The saturation field of a Heisenberg magnet on a graph of six sites and nine bonds

Site i has spin sᵢ and spin vector Sᵢ (ħ = 1). When −BΣᵢ Sᵢᶻ is added, the fully polarized state is a ground state exactly when B ≥ B*. Enclose B* for
  (a) H = S₁·S₂ + S₂·S₃ + S₂·S₄ + S₂·S₅ + S₂·S₆ + S₃·S₄ + S₃·S₆ + S₄·S₅ + S₅·S₆, with all spins 1/2
  (b) H = S₁·S₂ + 2S₂·S₃ + 2S₂·S₄ + 2S₂·S₅ + 2S₂·S₆ + S₃·S₄ + S₃·S₆ + S₄·S₅ + S₅·S₆, with all spins 1/2
  (c) H = S₁·S₂ + S₂·S₃ + S₂·S₄ + S₂·S₅ + S₂·S₆ + 3S₃·S₄ + 3S₃·S₆ + 3S₄·S₅ + 3S₅·S₆, with spin 3/2 on sites 1 and 2; 1/2 on sites 3, 4, 5 and 6
  (d) H = 2S₁·S₂ + S₂·S₃ + 2S₂·S₄ + S₂·S₅ + 2S₂·S₆ + S₃·S₄ + 2S₃·S₆ + S₄·S₅ + S₅·S₆, with all spins 1/2

Bounds are rounded outwards (lower ones down, upper ones up). Percentages come from the rounded numbers as printed.

(a) Put nᵢ = sᵢ − Sᵢᶻ ≥ 0 and let J be the couplings. Counted from the polarized state, the energy is Σ Jnᵢnⱼ + Σ (B − Σⱼ Jsⱼ)nᵢ plus the transverse exchange. With |A|² = A†A, that exchange is the cross part of W/2, where
  W = (1/5)|5S₁⁺ + S₂⁺|² + (1/3)|S₂⁺ + 3S₃⁺ + S₄⁺ + S₆⁺|² + (1/3)|S₂⁺ + S₄⁺ + 3S₅⁺ + S₆⁺|² + (1/30)|2S₂⁺ + 5S₄⁺ + 5S₆⁺|² + (3/2)|S₄⁺ − S₆⁺|².
The rest of W is Σ κᵢSᵢ⁻Sᵢ⁺, and Sᵢ⁻Sᵢ⁺ = nᵢ(2sᵢ + 1 − nᵢ) ≤ 2sᵢnᵢ. Both W and Σ Jnᵢnⱼ are nonnegative and can be dropped. So no number of flips lowers the energy once B ≥ Σⱼ Jsⱼ + κᵢsᵢ at every site:
site | Σⱼ Jsⱼ | κᵢ | field
1 | 1/2 | 5 | 3
2 | 5/2 | 1/5 + 1/3 + 1/3 + 2/15 = 1 | 3
3 | 3/2 | 3 | 3
4 | 3/2 | 1/3 + 1/3 + 5/6 + 3/2 = 3 | 3
5 | 3/2 | 3 | 3
6 | 3/2 | 1/3 + 1/3 + 5/6 + 3/2 = 3 | 3
So B* ≤ 3.

One magnon, made by Σ uᵢSᵢ⁻, lowers the energy if B < Σ Jsᵢsⱼ(uᵢ − uⱼ)²/Σ sᵢuᵢ². With u = (−1, 5, −1, −1, −1, −1),
  B* ≥ [(5/4)·6²]/[(5/2)·1² + (1/2)·5²] = 3. The bounds meet, so B* = 3.

(b) Now
  W = (1/10)|10S₁⁺ + S₂⁺|² + (1/7)|2S₂⁺ + 7S₃⁺ + S₄⁺ + S₆⁺|² + (1/7)|2S₂⁺ + S₄⁺ + 7S₅⁺ + S₆⁺|² + (1/329)|10S₂⁺ + 47S₄⁺ − 2S₆⁺|² + (35/423)|2S₂⁺ + 9S₆⁺|² + (11/90)|S₂⁺|².
It is enough that B reach these fields:
site | Σⱼ Jsⱼ | κᵢ | field
1 | 1/2 | 10 | 11/2
2 | 9/2 | 1/10 + 4/7 + 4/7 + 100/329 + 140/423 + 11/90 = 2 | 11/2
3 | 2 | 7 | 11/2
4 | 2 | 1/7 + 1/7 + 47/7 = 7 | 11/2
5 | 2 | 7 | 11/2
6 | 2 | 1/7 + 1/7 + 4/329 + 315/47 = 7 | 11/2
So B* ≤ 11/2.

With u = (−1, 8, −2, −2, −2, −2),
  B* ≥ [(1/4)·9² + 2·10²]/[(1/2)·1² + (1/2)·8² + 2·2²] = 881/162 ≥ 5.4382.

Hence 5.4382 ≤ B* ≤ 5.5, a gap of 1.1% of the lower bound. Numerically (uncertified) B* ≈ 5.4495, so the upper bound has 82% of the slack.

(c) Now
  W = (1/4)|4S₁⁺ + S₂⁺|² + (1/6)|S₂⁺ + 6S₃⁺ + 3S₄⁺ + 3S₆⁺|² + (1/6)|S₂⁺ + 3S₄⁺ + 6S₅⁺ + 3S₆⁺|² + (25/12)|S₂⁺|² + 3|S₄⁺ − S₆⁺|².
It is enough that B reach these fields:
site | Σⱼ Jsⱼ | κᵢ | field
1 | 3/2 | 4 | 15/2
2 | 7/2 | 1/4 + 1/6 + 1/6 + 25/12 = 8/3 | 15/2
3 | 9/2 | 6 | 15/2
4 | 9/2 | 3/2 + 3/2 + 3 = 6 | 15/2
5 | 9/2 | 6 | 15/2
6 | 9/2 | 3/2 + 3/2 + 3 = 6 | 15/2
So B* ≤ 15/2.

With u = (0, 0, 1, −1, 1, −1),
  B* ≥ [3·1² + 3·2²]/[2·1²] = 15/2 = 7.5. The bounds meet, so B* = 15/2 = 7.5.

(d) Now
  W = (1/2)|4S₁⁺ + S₂⁺|² + (1/5)|2S₂⁺ + 2S₃⁺ + S₅⁺ + 5S₆⁺|² + (1/6)|2S₂⁺ + S₃⁺ + 6S₄⁺ + S₅⁺|² + (1/30)|S₂⁺ − 4S₃⁺ + 8S₅⁺|² + (1/18)|9S₃⁺ + S₅⁺|² + (40/9)|S₅⁺|².
It is enough that B reach these fields:
site | Σⱼ Jsⱼ | κᵢ | field
1 | 1 | 8 | 5
2 | 4 | 1/2 + 4/5 + 2/3 + 1/30 = 2 | 5
3 | 2 | 4/5 + 1/6 + 8/15 + 9/2 = 6 | 5
4 | 2 | 6 | 5
5 | 3/2 | 1/5 + 1/6 + 32/15 + 1/18 + 40/9 = 7 | 5
6 | 5/2 | 5 | 5
So B* ≤ 5.

With u = (−2, 7, 0, −2, 0, −3),
  B* ≥ [9² + (1/2)·7² + (1/2)·10² + (1/2)·2² + (3/4)·3²]/[2² + (1/2)·7² + (1/2)·3²] = 219/44 ≥ 4.9772.

Hence 4.9772 ≤ B* ≤ 5, a gap of 0.46% of the lower bound. Numerically B* ≈ 4.9925, so the lower bound has 67% of the slack.